An electron and a repulsive charge in a spherical cavity with a harmonic potential and a Neumann wall: Temple and Lehmann bounds

In effective atomic units, H = −½∇² + 1/r + 0.03125r² acts in the 3D continuum region r < 3, with ∂ψ/∂r = 0 at r = 3. Enclose E, the lowest level with ℓ = 2. Levels are counted within that sector.

Bounds, including intermediate ones, are rounded outwards (lower ones down, upper ones up). Gaps and percentages come from the printed numbers.

If E < ρ ≤ E₂, the second level, then (H − E)(H − ρ) ≥ 0. That gives Temple's E ≥ ⟨H⟩ − variance/(ρ − ⟨H⟩) whenever ⟨H⟩ < ρ. Since 1/r + 0.03125r² ≥ 0.594, and the second level without it is at least 2.952, E₂ ≥ 3.546. Rounding down, take ρ = 3.5.

Put r = 3x and write the radial function as r² f(x). On 0 < x < 1,
  Hf = [−16x f″ − 96f′ + (96 + 81x³)f]/(288x).
The measure is x⁶ dx, and f needs f′(1) = −2f(1). The first three basis functions are
  f₁ = 3 − 2x,  Hf₁ = (5/3)/x − 2/3 + (27/32)x² − (9/16)x³
  f₂ = 4x − 3x²,  Hf₂ = −(4/3)/x + 11/3 − x + (9/8)x³ − (27/32)x⁴
  f₃ = 5x² − 4x³,  Hf₃ = −35/9 + 7x − (4/3)x² + (45/32)x⁴ − (9/8)x⁵
i, j | ⟨fᵢ, fⱼ⟩ | ⟨fᵢ, Hfⱼ⟩ | ⟨Hfᵢ, Hfⱼ⟩
1, 1 | 29/126 | 10501/36960 | 24345109/69189120
1, 2 | 19/90 | 57599/221760 | 14697157/46126080
2, 2 | 97/495 | 118229/480480 | 8895449/27675648
1, 3 | 32/165 | 98099/411840 | 1346227/4612608
2, 3 | 2/11 | 502517/2162160 | ≈0.320961453
3, 3 | 73/429 | 2922613/12972960 | ≈0.344885345

Alone, f₁ has ⟨H⟩ = 31503/25520 ≈ 1.23444 and variance 0.004934. Subtracting 0.004934/2.266 ≈ 0.00218 gives E ≥ 1.23226.
The 2×2 secular equation ε² − 4.95082ε + 4.58624 ≈ 0 has roots 1.2339 and 3.7170 (rounded up), so E ≤ 1.2339. Lehmann's vector, which maximizes the Temple bound, is near
  f = 981f₁ + f₂ = 2943 − 1958x − 3x²,
  Hf = (4901/3)/x − 1951/3 − x + (26487/32)x² − (8811/16)x³ − (27/32)x⁴,
with ⟨H⟩ ≈ 1.234436 and variance 0.004917. Subtracting 0.004917/2.266 ≈ 0.002170 gives E ≥ 1.23226.
The 3×3 secular equation ε³ − 12.3115ε² + 41.0062ε − 33.7225 ≈ 0 has roots 1.2333, 3.7121 and 7.3662 (rounded up), so E ≤ 1.2333. Lehmann's vector is near
  f = 9f₁ + 16f₂ − 8f₃ = 27 + 46x − 88x² + 32x³,
  Hf = −(19/3)/x + 754/9 − 72x + (1753/96)x² + (207/16)x³ − (99/4)x⁴ + 9x⁵,
with ⟨H⟩ ≈ 1.2332938 and variance 2.332e-5. Subtracting 2.332e-5/2.267 ≈ 0.0000103 gives E ≥ 1.2332835.

More polynomials close the gap, which is given relative to Δ = E₂ − E ≈ 2.44:
functions | Ritz upper | Temple with Ritz's vector | Lehmann lower | gap/Δ | seconds
1 | 1.2345 | 1.2322 | 1.2322 | 9.4e-4 | 0.002
2 | 1.2339 | 1.2321 | 1.2322 | 7.0e-4 | 0.002
3 | 1.2332893 | 1.2332835 | 1.2332842 | 2.1e-6 | 0.004
4 | 1.2332892 | 1.2332834 | 1.2332842 | 2.0e-6 | 0.005
6 | 1.2332885296 | 1.2332885224 | 1.2332885237 | 2.4e-9 | 0.007

The lower bound that each floor gives, with three functions (the last is min Hψ/ψ for a polynomial with one node):
floor | ρ | Lehmann
potential's minimum | 3.546 | 1.23328434
local energy | 3.67 | 1.23328473
At ρ = 3.5, raising the lower bound from 1.2332842 to 1.2332885237 closes 85% of the 3-function gap.

Local-energy bounds on the lowest level at four values of ℓ:
ℓ | lower | upper
0 | 0.6505 | 0.6506
1 | 0.8638 | 0.8639
2 | 1.2332 | 1.2333
3 | 1.7400 | 1.7401
So E lies above the lowest levels of ℓ = 0 and 1, and below every level of ℓ = 3.